Testing the pair occupations of four fermion modes

Let pᵢ = ⟨nᵢ⟩ and pᵢⱼ = ⟨nᵢnⱼ⟩, in percent. Does any state, with any mixture of particle numbers, have these values?
  (a) p₁ = 34, p₂ = 66, p₃ = 54, p₄ = 58, p₁₂ = 26, p₁₃ = 22, p₁₄ = 28, p₂₃ = 24, p₂₄ = 32, p₃₄ = 26
  (b) p₁ = 70, p₂ = 60, p₃ = 50, p₄ = 65, p₁₂ = 35, p₁₃ = 45, p₁₄ = 40, p₂₃ = 40, p₂₄ = 35, p₃₄ = 35
  (c) p₁ = 50, p₂ = 62, p₃ = 44, p₄ = 66, p₁₂ = 28, p₁₃ = 24, p₁₄ = 26, p₂₃ = 30, p₂₄ = 30, p₃₄ = 42
  (d) p₁ = 42, p₂ = 58, p₃ = 46, p₄ = 34, p₁₂ = 26, p₁₃ = 8, p₁₄ = 6, p₂₃ = 34, p₂₄ = 30, p₃₄ = 16

(a) A two-body density matrix must obey the N-representability conditions D, G and Q. Their diagonal parts say that a pair's four outcomes have nonnegative probabilities, pᵢⱼ, pᵢ − pᵢⱼ, pⱼ − pᵢⱼ and 100 − pᵢ − pⱼ + pᵢⱼ:
modes | both | first only | second only | neither
1 2 | 26 | 8 | 40 | 26
1 3 | 22 | 12 | 32 | 34
1 4 | 28 | 6 | 30 | 36
2 3 | 24 | 42 | 30 | 4
2 4 | 32 | 34 | 26 | 8
3 4 | 26 | 28 | 32 | 14
For three modes, the unknown ⟨nᵢnⱼnₖ⟩ cancels between opposite outcomes. All three agree with probability 100 − pᵢ − pⱼ − pₖ + pᵢⱼ + pᵢₖ + pⱼₖ (the T1 condition), and i alone differs with pᵢ − pᵢⱼ − pᵢₖ + pⱼₖ (T2):
modes | agree | each alone differs
1 2 3 | 18 | 10, 38, 34
1 2 4 | 28 | 12, 36, 24
1 3 4 | 30 | 10, 34, 26
2 3 4 | 4 | 36, 36, 24

All pass. But X = −n₁ + n₂ + n₃ + n₄ − 1 is a whole number, so X(X − 1)/2 ≥ 0. As n² = n, its mean in percent would be
  100 + 2p₁ − p₂ − p₃ − p₄ − p₁₂ − p₁₃ − p₁₄ + p₂₃ + p₂₄ + p₃₄ = 100 + 68 − 66 − 54 − 58 − 26 − 22 − 28 + 24 + 32 + 26 = −4,
so no state has these values.

(b) For pairs:
modes | both | first only | second only | neither
1 2 | 35 | 35 | 25 | 5
1 3 | 45 | 25 | 5 | 25
1 4 | 40 | 30 | 25 | 5
2 3 | 40 | 20 | 10 | 30
2 4 | 35 | 25 | 30 | 10
3 4 | 35 | 15 | 30 | 20
For triples:
modes | agree | each alone differs
1 2 3 | 40 | 30, 30, 0
1 2 4 | 15 | 30, 30, 25
1 3 4 | 35 | 20, 10, 35
2 3 4 | 35 | 20, 10, 35

All pass. But X = n₁ + n₂ − n₃ + n₄ − 1 is a whole number, so X(X − 1)/2 ≥ 0. Its mean in percent would be
  100 − p₁ − p₂ + 2p₃ − p₄ + p₁₂ − p₁₃ + p₁₄ − p₂₃ + p₂₄ − p₃₄ = 100 − 70 − 60 + 100 − 65 + 35 − 45 + 40 − 40 + 35 − 35 = −5,
so no state has these values.

(c) For pairs:
modes | both | first only | second only | neither
1 2 | 28 | 22 | 34 | 16
1 3 | 24 | 26 | 20 | 30
1 4 | 26 | 24 | 40 | 10
2 3 | 30 | 32 | 14 | 24
2 4 | 30 | 32 | 36 | 2
3 4 | 42 | 2 | 24 | 32
For triples:
modes | agree | each alone differs
1 2 3 | 26 | 28, 28, 18
1 2 4 | 6 | 26, 30, 38
1 3 4 | 32 | 42, 4, 22
2 3 4 | 30 | 44, 2, 24

All pass. But X = n₁ + n₂ − n₃ + n₄ − 1 is a whole number, so X(X − 1)/2 ≥ 0. Its mean in percent would be
  100 − p₁ − p₂ + 2p₃ − p₄ + p₁₂ − p₁₃ + p₁₄ − p₂₃ + p₂₄ − p₃₄ = 100 − 50 − 62 + 88 − 66 + 28 − 24 + 26 − 30 + 30 − 42 = −2,
so no state has these values.

(d) For pairs:
modes | both | first only | second only | neither
1 2 | 26 | 16 | 32 | 26
1 3 | 8 | 34 | 38 | 20
1 4 | 6 | 36 | 28 | 30
2 3 | 34 | 24 | 12 | 30
2 4 | 30 | 28 | 4 | 38
3 4 | 16 | 30 | 18 | 36
For triples:
modes | agree | each alone differs
1 2 3 | 22 | 42, 6, 30
1 2 4 | 28 | 40, 8, 24
1 3 4 | 8 | 44, 28, 20
2 3 4 | 42 | 10, 26, 22

All pass. But X = n₁ − n₂ + n₃ + n₄ is a whole number, so X(X − 1)/2 ≥ 0. Its mean in percent would be
  p₂ − p₁₂ + p₁₃ + p₁₄ − p₂₃ − p₂₄ + p₃₄ = 58 − 26 + 8 + 6 − 34 − 30 + 16 = −2,
so no state has these values.